Diamagnetism and the Landau bound combined

(a) A particle in the plane has H = Π² + V, where Π = p − A and ħ = 2m = 1. The field curl A is B = 4, and V = 2r⁴. Enclose its lowest energy E₀ over all angular momenta.
(b) As in (a), with V = 3r⁴.
(c) As in (a), with V = 4r⁴.

Bounds are rounded outwards (lower ones down, upper ones up). Gaps and percentages come from the rounded numbers as printed.

(a) As [Π₁, Π₂] = iB, Π² − B is a square. By the diamagnetic inequality also Π² ≥ div W − W² for any radial field W, with div W = W′ + W/r. Mixing them in shares θ and 1 − θ gives H ≥ U = V + θB + (1 − θ)(div W − W²).

θ = 1 has U = 2r⁴ + 4, and so E₀ ≥ 4.

θ = 0 with W = r²/3 + 4r/3 has
  U = 2r⁴ + (−r⁴/9 − 8r³/9 − 16r²/9 + r + 8/3) = 17r⁴/9 − 8r³/9 − 16r²/9 + r + 8/3
  U − 21/8 = 17r⁴/9 − 8r³/9 − 16r²/9 + r + 1/24 = (r − 3/4)²(17r²/9 + 35r/18 + 2/27) + r²/432 + 5r/288 ≥ 0
so E₀ ≥ 21/8 > 2.62.

θ = 9/10 with W = r² + 3r has
  U = 2r⁴ + (9/10)·4 + (1/10)(−r⁴ − 6r³ − 9r² + 3r + 6) = 19r⁴/10 − 3r³/5 − 9r²/10 + 3r/10 + 21/5
  U − 33/8 = 19r⁴/10 − 3r³/5 − 9r²/10 + 3r/10 + 3/40 = (r − 3/5)²(19r²/10 + 55r/36 + 5/24) + 137r³/900 + 41r²/1000 ≥ 0
so E₀ ≥ 33/8 > 4.12.

Upper bound. Take A azimuthal, of size 2r. Radial states see the potential 2r⁴ + 4r². The state ψ = e^(−ar²/2) has ⟨rⁿ⁺²⟩/⟨rⁿ⟩ = (n + 2)/(2a), and kinetic energy a. So ⟨H⟩ = a + 4/a² + 4/a, which has a minimum near a = 2.65, and a = 5/2 gives E₀ ≤ 5/2 + 16/25 + 8/5 = 237/50 = 4.74.

So 4.12 ≤ E₀ ≤ 4.74, a gap of 15% of ⟨Π²⟩ (4.16). Numerically (uncertified) E₀ ≈ 4.716. On the same scale the lower bounds 4.00, 2.62 and 4.12 miss it by 17%, 50% and 14%, and the upper by 0.58%.

(b) θ = 1 has U = 3r⁴ + 4, and so E₀ ≥ 4.

θ = 0 with W = r²/2 + 3r/2 has
  U = 3r⁴ + (−r⁴/4 − 3r³/2 − 9r²/4 + 3r/2 + 3) = 11r⁴/4 − 3r³/2 − 9r²/4 + 3r/2 + 3
  U − 3 = 11r⁴/4 − 3r³/2 − 9r²/4 + 3r/2 = r(r − 2/3)²(11r/4 + 7/6) + r(r − 23/24)² + 109r/1728 ≥ 0
so E₀ ≥ 3.

θ = 9/10 with W = r² + 4r has
  U = 3r⁴ + (9/10)·4 + (1/10)(−r⁴ − 8r³ − 16r² + 3r + 8) = 29r⁴/10 − 4r³/5 − 8r²/5 + 3r/10 + 22/5
  U − 21/5 = 29r⁴/10 − 4r³/5 − 8r²/5 + 3r/10 + 1/5 = (r − 3/5)²(29r²/10 + 67r/25 + 5/9) + 37r²/2250 + 7r/3750 ≥ 0
so E₀ ≥ 21/5 = 4.2.

Upper bound. Take A azimuthal, of size 2r. Radial states see the potential 3r⁴ + 4r². The state ψ = e^(−ar²/2) has ⟨rⁿ⁺²⟩/⟨rⁿ⟩ = (n + 2)/(2a), and kinetic energy a. So ⟨H⟩ = a + 6/a² + 4/a, which has a minimum near a = 2.86, and a = 3 gives E₀ ≤ 3 + 2/3 + 4/3 = 5.

So 4.20 ≤ E₀ ≤ 5.00, a gap of 19% of ⟨Π²⟩ (4.26). Numerically (uncertified) E₀ ≈ 4.973. On the same scale the lower bounds 4.00, 3.00 and 4.20 miss it by 23%, 46% and 18%, and the upper by 0.63%.

(c) θ = 1 has U = 4r⁴ + 4, and so E₀ ≥ 4.

θ = 0 with W = 2r²/3 + 5r/3 has
  U = 4r⁴ + (−4r⁴/9 − 20r³/9 − 25r²/9 + 2r + 10/3) = 32r⁴/9 − 20r³/9 − 25r²/9 + 2r + 10/3
  U − 10/3 = 32r⁴/9 − 20r³/9 − 25r²/9 + 2r = r(r − 2/3)²(32r/9 + 14/27) + 2r(r − 11/12)² + 173r/1944 ≥ 0
so E₀ ≥ 10/3 > 3.333.

θ = 3/4 with W = r² + 3r has
  U = 4r⁴ + (3/4)·4 + (1/4)(−r⁴ − 6r³ − 9r² + 3r + 6) = 15r⁴/4 − 3r³/2 − 9r²/4 + 3r/4 + 9/2
  U − 17/4 = 15r⁴/4 − 3r³/2 − 9r²/4 + 3r/4 + 1/4 = (r − 2/3)²(15r²/4 + 27r/8 + 9/16) + r³/8 + r²/48 ≥ 0
so E₀ ≥ 17/4 = 4.25.

Upper bound. Take A azimuthal, of size 2r. Radial states see the potential 4r⁴ + 4r². The state ψ = e^(−ar²/2) has ⟨rⁿ⁺²⟩/⟨rⁿ⟩ = (n + 2)/(2a), and kinetic energy a. So ⟨H⟩ = a + 8/a² + 4/a, which has a minimum near a = 3.04, and a = 3 gives E₀ ≤ 3 + 8/9 + 4/3 = 47/9 < 5.223.

So 4.250 ≤ E₀ ≤ 5.223, a gap of 22% of ⟨Π²⟩ (4.35). Numerically (uncertified) E₀ ≈ 5.1969. On the same scale the lower bounds 4.000, 3.333 and 4.250 miss it by 28%, 43% and 22%, and the upper by 0.60%.